Two-electron density-matrix bounds for triplet CrF₄, (12e, 10o)

The model geometry, chosen for the triplet, is Td, with these bond lengths in Å: each Cr–F 1.71. H is the Coulomb Hamiltonian of 12 electrons in the 10 natural orbitals of a ³A₂ CASSCF/cc-pVDZ solution, with 24 inner orbitals (11 a₁, 1 a₂, 6 b₁, 6 b₂) kept full. This finite model is defined by its integrals in double precision, and its lower bounds say nothing about the continuum.

Orbitals (C2v labels; main atomic weights; outer means beyond the valence shells):
1 (a₁): π(Cr–F1, Cr–F4); F1/F4 2p 86%, Cr 3d 8%
2 (b₁): π(Cr–F1, Cr–F4); F1/F4 2p 87%, Cr 3d 9%
3 (a₂): π(Cr–F1, Cr–F4); F1/F4 2p 92%
4 (a₁): σ(Cr–F1, Cr–F4); F1/F4 2p 84%, Cr 3d 14%
5 (b₂): σ(Cr–F1, Cr–F4); F1/F4 2p 77%, Cr 3d 22%
6 (a₂), 7 (a₁): Cr 3d
8 (b₂): σ*(Cr–F1, Cr–F4); Cr 3d 63%, F1/F4 2p 19%, non-valence 14%
9 (a₁): σ*(Cr–F1, Cr–F4); Cr 3d 51%, F1/F4 2p 11%, non-valence 24%
10 (b₁): partly outer

The determinant Φ with occupations |2222211000⟩ and unpaired spins up lies at −1441.1341 hartree. E is H's lowest triplet eigenvalue, in millihartree (mEh) from there, and −E will be called the correlation energy. How closely does each positivity condition bound E, and what does it forbid?

Energy bounds are rounded outwards (lower ones down, upper ones up). The gaps and percentages that follow come from the printed numbers, and are rounded down where marked ≥.

⟨H⟩ is linear in the one- and two-electron density matrices (the moments), so its minimum under conditions that every state obeys is a lower bound, here certified in interval arithmetic. The minimizing moments are called the optimum. With annihilators a, occupations n = a†a and their total N, ⟨B†B⟩ ≥ 0 for any linear combination B of monomials aa (D), a†a† (Q) or a†a (G). For aaa (T1) or a†aa (T2), the three-electron terms cancel in ⟨B†B + BB†⟩ ≥ 0. With S_z = S = 1, the sum rules are ⟨X(N↑ − 7)⟩ = ⟨X(N↓ − 5)⟩ = ⟨XS₊⟩ = 0 for X = 1 or a†a. They fix 21 ↑↑, 35 ↑↓ and 10 ↓↓ electron pairs, and 3, 15 and 10 hole pairs. The 1,902 distinct moments fill blocks of these sizes.
operators | A₁ | A₂ | B₁ | B₂
D, Q, ΔS_z = 0 | 28 | 24 | 24 | 24
D, Q, ΔS_z = ±1 | 9 | 12 | 12 | 12
G, ΔS_z = 0 | 56 | 48 | 48 | 48
G, ΔS_z = ±1 | 28 | 24 | 24 | 24
T1, ΔS_z = ±1/2 | 108 | 114 | 114 | 114
T1, ΔS_z = ±3/2 | 24 | 32 | 32 | 32
T2, ΔS_z = ±1/2 | 364 | 362 | 362 | 362
T2, ΔS_z = ±3/2 | 108 | 114 | 114 | 114

H couples Φ by V = 200 mEh to a function with occupations |2221111110⟩ that lies Δ = 1788 above it, so those two alone reach about Δ/2 − √(V² + Δ²/4) = −22. Full CI (5,220 ³A₂ functions) gives a state Ψ with the leading weights |2222211000⟩ 0.932, |2221111110⟩ 0.013, |2222011200⟩ 0.0069, |2122111101⟩ 0.0048, |2211211101⟩ 0.0045, |2121211011⟩ 0.0037 and occupations 1.994, 1.984, 1.981, 1.956, 1.948, 1.008, 1.004, 0.057, 0.041, 0.027. Ψ proves E ≤ −114.169 and is numerically exact, so a lower bound's gap to that is its own slack. Among cheaper upper bounds, CISD (215 functions) gives −101.3, CISDT (1,135 functions) gives −111.4 and CISDTQ (2,931 functions) gives −113.59, with excitations counted by orbital occupations.

In the ladder, Pauli caps each spin orbital at one electron. An eigenvalue is the least value of a condition's mean square over B with coefficients of norm 1, and the last column has those below −10⁻⁵ of the next two conditions, at each optimum.
conditions | E ≥ | gap | gap over −E | seconds | eigenvalues
D | −17097 | 16982.831 | 14875% | 3.9 | Q −5.0, G −31
D+Pauli | −11652 | 11537.831 | 10106% | 4.1 | Q −1.0, G −8.7
DQ | −945 | 830.831 | 728% | 3.9 | G −2.1, T1 −0.41
DG | −129.61 | 15.441 | 14% | 6.2 | Q −0.026, T1 −0.022
DQG | −120.83 | 6.661 | 5.8% | 6.6 | T1 −0.0041, T2 −0.0058
DQG+T1 | −117.35 | 3.181 | 2.8% | 14 | T2 −0.0013
DQG+T2 | −114.454 | 0.285 | 0.25% | 95 | T1 −0.00002
DQG+T1+T2 | −114.454 | 0.285 | 0.25% | 104 | –

D alone lets orbital 4 [σ(Cr–F1, Cr–F4)] hold 4.87 electrons, and Pauli closes 32% of the D gap.

The D+Pauli optimum violates Q, for example on orbitals 1, 2 [π(Cr–F1, Cr–F4)]. For B = a†₁↑a†₂↑, B†B = (1−n₁↑)(1−n₂↑) = 1 − n₁↑ − n₂↑ + n₁↑n₂↑ has the rounded mean 0.000 in Ψ, but −0.898 in that optimum. In all, Q closes 93% of the D+Pauli gap. Imposing this inequality alone gives E ≥ −11608, or 0.4% of the gain from Q. All of Q on these 2 orbitals gives E ≥ −11541, or 1.0% of that gain.

The DQ optimum violates G, for example on orbitals 1 [π(Cr–F1, Cr–F4)] and 7 [Cr 3d]. For B = a†₁↓a₇↓, B†B = (1−n₁↓)n₇↓ = n₇↓ − n₁↓n₇↓ has the mean 0.004 in Ψ, but −0.492 in that optimum. In all, G closes 99.2% of the DQ gap. Imposing this inequality alone gives E ≥ −942, or 0.4% of the gain from G. All of G on these 2 orbitals gives E ≥ −940, or 0.6% of that gain.

The DG optimum violates Q, for example on orbitals 4 [σ(Cr–F1, Cr–F4)] and 9 [σ*(Cr–F1, Cr–F4)]. Take B₁ = a†₉↑a†₉↓ and B₂ = a†₄↑a†₄↓.
rounded mean of | Ψ | DG
B₁†B₁ = (1−n₉↑)(1−n₉↓) = 1 − n₉↑ − n₉↓ + n₉↑n₉↓ | 0.965 | 0.962
B₂†B₂ = (1−n₄↑)(1−n₄↓) = 1 − n₄↑ − n₄↓ + n₄↑n₄↓ | 0.007 | 0.001
B₁†B₂ = a₉↓a₉↑a†₄↑a†₄↓ = a†₄↑a†₄↓a₉↓a₉↑ | −0.059 | −0.078
In the last column the cross term's size exceeds the Cauchy–Schwarz limit √(0.962×0.001) = 0.031. For B = B₁ + 8B₂, ⟨B†B⟩ = 0.962 + 64×0.001 − 16×0.078 = −0.222, against 0.469 in Ψ. In all, Q closes 57% of the DG gap. Imposing this 2×2 block alone gains next to nothing. All of Q on these 2 orbitals gains next to nothing.

The DQG optimum violates T1, for example on orbitals 2, 3 [π(Cr–F1, Cr–F4)] and 10 [partly outer]. For B = a₁₀↓a₃↓a₂↓ (braces are anticommutators), {B†, B} = n₂↓n₃↓n₁₀↓ + (1−n₂↓)(1−n₃↓)(1−n₁₀↓) = 1 − n₂↓ − n₃↓ − n₁₀↓ + n₂↓n₃↓ + n₂↓n₁₀↓ + n₃↓n₁₀↓ has the rounded mean 0.000 in Ψ, but −0.002 in that optimum. In all, T1 closes 52% of the DQG gap. Imposing this inequality alone gives E ≥ −120.73, or 2.9% of the gain from T1. All of T1 on these 3 orbitals gives E ≥ −120.66, or 4.9% of that gain.

The DQG optimum violates T2, for example on orbitals 2, 3 [π(Cr–F1, Cr–F4)], 4 [σ(Cr–F1, Cr–F4)], 8, 9 [σ*(Cr–F1, Cr–F4)] and 10 [partly outer]. Take B₁ = a†₄↓a₃↓a₂↓, B₂ = a†₉↓a₁₀↓a₃↓ and B₃ = a†₈↓a₁₀↓a₂↓.
rounded mean of | Ψ | DQG
{B₁†, B₁} = n₂↓n₃↓(1−n₄↓) + (1−n₂↓)(1−n₃↓)n₄↓ = n₄↓ + n₂↓n₃↓ − n₂↓n₄↓ − n₃↓n₄↓ | 0.0174 | 0.0219
{B₂†, B₂} = n₃↓(1−n₉↓)n₁₀↓ + (1−n₃↓)n₉↓(1−n₁₀↓) | 0.0066 | 0.0018
{B₃†, B₃} = n₂↓(1−n₈↓)n₁₀↓ + (1−n₂↓)n₈↓(1−n₁₀↓) | 0.0055 | 0.0007
{B₁†, B₂} = −[n₃↓ + (1−n₃↓)]a†₂↓a†₉↓a₁₀↓a₄↓ = −a†₂↓a†₉↓a₁₀↓a₄↓ | −0.0066 | −0.0078
{B₁†, B₃} = [n₂↓ + (1−n₂↓)]a†₃↓a†₈↓a₁₀↓a₄↓ = a†₃↓a†₈↓a₁₀↓a₄↓ | −0.0047 | −0.0054
{B₂†, B₃} = −[n₁₀↓ + (1−n₁₀↓)]a†₃↓a†₈↓a₉↓a₂↓ = −a†₃↓a†₈↓a₉↓a₂↓ | −0.0017 | −0.0015
For B = B₁ + 2B₂ + 2B₃, the last column gives ⟨B†B + BB†⟩ = 0.0219 + 4×0.0018 + 4×0.0007 − 4×0.0078 − 4×0.0054 − 8×0.0015 = −0.0329, against 0.0070 in Ψ. In all, T2 closes 96% of the DQG gap. Imposing this 3×3 block alone gives E ≥ −120.63, or 3.1% of the gain from T2. All of T2 on these 6 orbitals gives E ≥ −120.03, or 13% of that gain.

The DQG+T1 optimum violates T2, for example on orbitals 3 [π(Cr–F1, Cr–F4)] and 7 [Cr 3d]. For B = a†₃↑a₇↓a₇↑, {B†, B} = (1−n₃↑)n₇↑n₇↓ + n₃↑(1−n₇↑)(1−n₇↓) = n₃↑ − n₃↑n₇↑ − n₃↑n₇↓ + n₇↑n₇↓ has the mean 0.00012 in Ψ, but −0.00011 in that optimum. In all, T2 closes 91% of the DQG+T1 gap. Imposing this inequality alone gains next to nothing. All of T2 on these 2 orbitals gains next to nothing.

The optima's moments, here and above, are uncertified. In this selection, n with no arrow counts both spins, and S is an orbital's spin.
rounded mean of | Ψ | DQG+T1+T2 | DQG+T1 | DQG | DQ
n₁ | 1.994 | 1.994 | 1.993 | 1.993 | 1.575
n₂ | 1.984 | 1.984 | 1.982 | 1.980 | 1.642
n₃ | 1.981 | 1.981 | 1.980 | 1.979 | 1.337
n₄ | 1.956 | 1.956 | 1.954 | 1.952 | 1.540
n₅ | 1.948 | 1.947 | 1.945 | 1.943 | 1.497
n₆ | 1.008 | 1.008 | 1.008 | 1.010 | 0.997
n₇ | 1.004 | 1.004 | 1.004 | 1.004 | 1.008
n₈ | 0.057 | 0.057 | 0.062 | 0.068 | 0.809
n₉ | 0.041 | 0.041 | 0.043 | 0.045 | 0.766
n₁₀ | 0.027 | 0.027 | 0.028 | 0.026 | 0.828
a†₈↑a†₈↓a₅↓a₅↑ | −0.082 | −0.083 | −0.087 | −0.093 | −0.391
a†₉↑a†₉↓a₄↓a₄↑ | −0.059 | −0.059 | −0.063 | −0.071 | −0.239
a†₈↑a†₈↓a₄↓a₄↑ | −0.052 | −0.051 | −0.052 | −0.045 | 0.199
S₆·S₇ | 0.247 | 0.246 | 0.246 | 0.245 | 0.039
S₄·S₅ | −0.011 | −0.011 | −0.011 | −0.010 | 0.064

So −114.454 ≤ E ≤ −114.169. CISD provably holds at least 101.3/120.83 ≥ 83.8% of the correlation energy by DQG, and 101.3/114.454 ≥ 88.5% by DQG+T1+T2.